Anisotropic two-mode Rabi model with a Stark term and a Kerr term: lowest level of a sector

A doublet (σz = ±1, σ₊ = σ₋† = |↑⟩⟨↓|) couples to untruncated oscillators a and b. In units of a's quantum,
H = a†a + 0.5b†b + 2.5σz − 0.1σz a†a + 0.25a†²a² + 0.3(abσ₊ + a†b†σ₋) + 0.4(a†b†σ₊ + abσ₋).
Enclose the lowest energy E among the states that H connects to |1,0,↓⟩ (one quantum in a, none in b).

Bounds are rounded outwards (lower ones down, upper ones up). Gaps, misses and percentage errors come from the printed numbers.

abσ₊ annihilates |1,0,↓⟩, and a†b†σ₊ and a†b†σ₋ alternately generate |1,0,↓⟩, |2,1,↑⟩, |3,2,↓⟩, |4,3,↑⟩, |5,4,↓⟩, …. In this chain d(n) = ⟨n|H|n⟩ and β(n) = ⟨n−1|H|n⟩², counting sites from 0.
|2j+1,2j,↓⟩: d(2j) = (2j+1) + 0.5(2j) − 2.5 + 0.1(2j+1) + 0.25(2j+1)(2j) = j² + 3.7j − 1.4, β(2j) = 0.09(2j+1)(2j).
|2j+2,2j+1,↑⟩: d(2j+1) = (2j+2) + 0.5(2j+1) + 2.5 − 0.1(2j+2) + 0.25(2j+2)(2j+1) = j² + 4.3j + 5.3, β(2j+1) = 0.16(2j+2)(2j+1).
Thus d = −1.4, 5.3, 3.3, 10.6, 10, 17.9, 18.7, 27.2, … and β = 0, 0.32, 0.54, 1.92, 1.8, 4.8, 3.78, 8.96, ….

For any weight q > 0, a link can lower the energy by at most qψ(n)² + (β/q)ψ(n−1)², by a completed square. So H ≥ diag R, with R(n) = d(n) − q(n) − β(n+1)/q(n+1) and q(0) = 0. The weights q(2j) = 2j+1 and q(2j+1) = 2.5(2j+2) give, for n ≥ 1,
R(2j) = j² + 3.7j − 1.4 − (2j+1) − 0.064(2j+1) = j² + 1.572j − 2.464,
R(2j+1) = j² + 4.3j + 5.3 − 2.5(2j+2) − 0.09(2j+2) = j² − 0.88j + 0.12.
So R = −1.464, 0.12, 0.108, 0.24, 4.68, … and E ≥ R(0) = −1.464.

Now keep sites 0 to 3 exact. For the tail, q(2j) = 1.5(2j+1) and q(2j+1) = 2.5(2j+2) give, for n ≥ 1,
R(2j) = j² + 3.7j − 1.4 − 1.5(2j+1) − 0.064(2j+1) = j² + 0.572j − 2.964,
R(2j+1) = j² + 4.3j + 5.3 − 2.5(2j+2) − 0.06(2j+2) = j² − 0.82j + 0.18.
Beyond site 3, R(n) ≥ R(4) = 2.18 ≥ x = −1.4484, so there the pivots of H − x, eliminated inwards by p(n) = d(n) − x − β(n+1)/p(n+1), are at least q(n). From q(4) = 7.5, rounding down:
p(3): 12.0484 − 1.8/7.5 → 11.8084
p(2): 4.7484 − 1.92/11.8084 → 4.5858
p(1): 6.7484 − 0.54/4.5858 → 6.6306
p(0): 0.0484 − 0.32/6.6306 → 0.0001
All are positive, so E ≥ −1.4484. The state ψ = (200, −17, 3) has Σψ² = 40298 and Σdψ² = −56000 + 1531.7 + 29.7 = −54438.6, and the links subtract 2(3400√0.32 + 51√0.54) ≥ 3921.6, so ⟨H⟩ ≤ (−54438.6 − 3921.6)/40298 ≤ −1.4482.

The coupling lowers the level by S = d(0) − E ≈ 0.0483. Each row is a separate certificate, whose pivots keep more digits than the worked ones.
last site kept | lower (pivots) | upper (chain cut there) | gap/S | time
1 | −1.44828 | −1.44742 | 0.018 | 4 ms
2 | −1.448268 | −1.448232 | 7.5e-4 | 4 ms
3 | −1.44826180 | −1.44826119 | 1.3e-5 | 4 ms
4 | −1.448261597 | −1.448261585 | 2.5e-7 | 4 ms

The bound −1.464 misses by 33% of S, of which 75% is ⟨R⟩ − R(0) and 25% the dropped squares. Uncertified, ⟨a†a⟩ ≈ 1.01, ⟨b†b⟩ ≈ 0.00760 and ⟨σz⟩ ≈ −0.986.

Second-order perturbation theory about site 0 gives −1.4 − 0.32/6.7 ≈ −1.44776, which is too high by 1.0% of S. Fourth order adds (0.32/6.7²)(0.32/6.7 − 0.54/4.7) ≈ −0.00048, and the sum, −1.44824, is too high by 0.045% of S. Without the odd links (rotating-wave approximation) the lowest level is the unpaired |1,0,↓⟩, at −1.4, which is too high by 100% of S.

With the couplings scaled by λ, new round weights, and the miss and S taken from each row's upper bound:
λ | bound from the least R | E | its miss/S
0.25 | −1.40400 | [−1.40299, −1.40298] | 34%
0.5 | −1.41600 | [−1.41198, −1.41197] | 34%
1.5 | −1.5440 | [−1.5102, −1.5101] | 31%
2 | −1.6560 | [−1.6004, −1.6003] | 28%
3 | −2.100 | [−1.894, −1.893] | 42%